Local-energy lower bounds in the ³S sector of charges −1, −1, +5/4 with masses 1, 1, 8

Particles 1, 2 and 3 have charges −1, −1, +5/4 and masses 1, 1, 8, and move in continuous space. The first two are identical, with spin ½. With ħ = 1,
H = p₁²/2 + p₂²/2 + p₃²/16 − 1.25/r₁ − 1.25/r₂ + 1/r₁₂,
where r₁ and r₂ are measured from particle 3 and p₃ = −p₁ − p₂.
The ³S sector has L = 0, even parity and antisymmetry in the positions of 1 and 2. Its continuum starts at E∞ = −0.69444444…, the 1s energy of the pair (1, 3), whose reduced mass is 8/9. Bound the bottom E₁ of its spectrum from below without knowing any higher level, with gaps relative to the binding energy B = E∞ − E₁.

Bounds and the final range are rounded outwards (lower ends down, upper ends up). Gaps come from the printed numbers.

Barta's inequality. Exchange symmetry forces a node on r₁ = r₂. Take φ = N exp(−S) with N = (r₂² − r₁²), which needn't be normalizable. Writing ψ = φf gives ⟨H⟩ = ∫ |φ|² Σᵢ|∇ᵢf|²/(2mᵢ) + ⟨Hφ/φ⟩, so E₁ is at least the infimum of the local energy Hφ/φ = V + Σᵢ(ΔᵢS − |∇ᵢS|² + 2∇ᵢS·∇ᵢN/N)/(2mᵢ), as the kinetic energy annihilates N. The poles of the potential V cancel if S's slope in each distance is exactly that pair's reduced mass times its attraction, divided by 1 plus the order of N's zero where that pair meets, here (8/9) × 1.25 and −0.5 × 1/2. That gives S₀ = (10/9)r₁ + (10/9)r₂ − 0.25r₁₂ and, with θᵢ the angle at particle i,
Hφ/φ = −209/144 + (5/18) cos θ₁ + (5/18) cos θ₂ − (25/162) cos θ₃ + (2.5 + (5/18) cos θ₃)/(r₁ + r₂),
whose last term is positive and vanishes far out. The rest is least on a straight line, since a stationary triangle would need all three cosines' coefficients to share a strict sign. With particle 1, 2 or 3 in the middle it is −2081/1296, −2081/1296 or −961/1296, so E₁ ≥ −2081/1296. Dropping the repulsion and p₃² gives −0.9766, which is better. From above, 142 Hylleraas terms give E₁ ≤ −0.708820, which sets the scale B ≈ 0.01438.

Cubic corrections. Take S = S₀ + P/(ℓ² + r₁² + r₂²) with ℓ = 7, where the cubic P leaves those slopes unchanged wherever two particles meet. Hφ/φ is concave in P, so the best P solves a convex problem. Its terms were dropped one at a time, always the one least missed on a sample of triangles. The table admits them in the reverse order, and gives the best bound so far:
term added | E₁ ≥ | gap/B
(r₁ + r₂)(r₁r₂ − r₁₂²) | −1.363 | 45
(r₁³ + r₂³) | −0.971 | 18
r₁₂³ | −0.943 | 16
r₁₂² | −0.877 | 12
[r₁r₂(r₁ + r₂ − r₁₂) + r₁₂(r₁² + r₂²)/2] | −0.874 | 11
(r₁² + r₂²) | −0.872 | 11
With all the terms, ℓ = 1 gives −0.94, ℓ = 3 gives −0.901 and ℓ = 20 gives −0.906.

Certificates. Clearing denominators turns Hφ/φ − E into a polynomial of degree 12, and its Bernstein coefficients are checked to be nonnegative on boxes of size and shape that cover all triangles, however large. With P's coefficients rounded, which can cost a little,
P = −0.18(r₁ + r₂)(r₁r₂ − r₁₂²) proves E₁ ≥ −1.368;
P = −0.43(r₁³ + r₂³) − 0.12(r₁ + r₂)(r₁r₂ − r₁₂²) proves E₁ ≥ −0.981;
P = 0.631r₁₂² − 0.774(r₁³ + r₂³) − 0.0989r₁₂³ − 0.226(r₁ + r₂)(r₁r₂ − r₁₂²) proves E₁ ≥ −0.877. On a few triangles, the local energy of S₀ compares as follows with that for the last P, whose three parts use the unrounded slopes:
r₁, r₂, r₁₂ | Hφ/φ for S₀ | S's three slopes | V | terms linear in S | quadratic term | Hφ/φ
2, 4, 2 | −1.14 | 0.935, 0.620, −0.152 | −0.44 | 0.45 | −0.85 | −0.84
2, 4, 4 | −0.75 | 0.959, 0.629, −0.0884 | −0.68750 | 0.63023 | −0.69606 | −0.75333
2, 10, 12 | −0.56 | 1.15, 0.189, −0.00485 | −0.667 | 0.618 | −0.725 | −0.774
4, 20, 20 | −1.06 | 1.14, 0.156, 0.0156 | −0.33 | 0.32 | −0.75 | −0.76
6, 8, 10 | −0.88 | 0.694, 0.379, 0.0603 | −0.26 | 0.03 | −0.40 | −0.63
12, 16, 20 | −0.97 | 0.690, 0.315, 0.106 | −0.132 | −0.004 | −0.405 | −0.541

What holds the cubic bound down at ℓ = 7. The dual optimum (uncertified) is a distribution over the triangles where Hφ/φ is least, here with r₁ ≤ r₂. Each row merges nearby triangles and shows the heaviest:
weight | r₁, r₂, r₁₂
46% | infinitely large, as ≈ 0 : 1.00 : 1.00 (flat)
43% | 13.2, 46.1, 57.9
11% | 0.73, 4.90, 4.17 (flat)
< 1% | all others

Higher degrees. Take S = S₀ + P/(ℓ² + r₁² + r₂²)ⁿ, with P of degree 2n + 1 and ℓ from a coarse scan:
n | coefficients | ℓ | E₁ ≥ | gap/B | seconds
1 | 6 | 7 | −0.872 | 11 | 0.5
2 | 23 | 10 | −0.7196 | 0.75 | 2
3 | 55 | 10 | −0.71014 | 0.092 | 10
4 | 106 | 7 | −0.709147 | 0.023 | 70
So −0.709147 ≤ E₁ ≤ −0.708820. The binding energy lies between 0.014375 and 0.014703.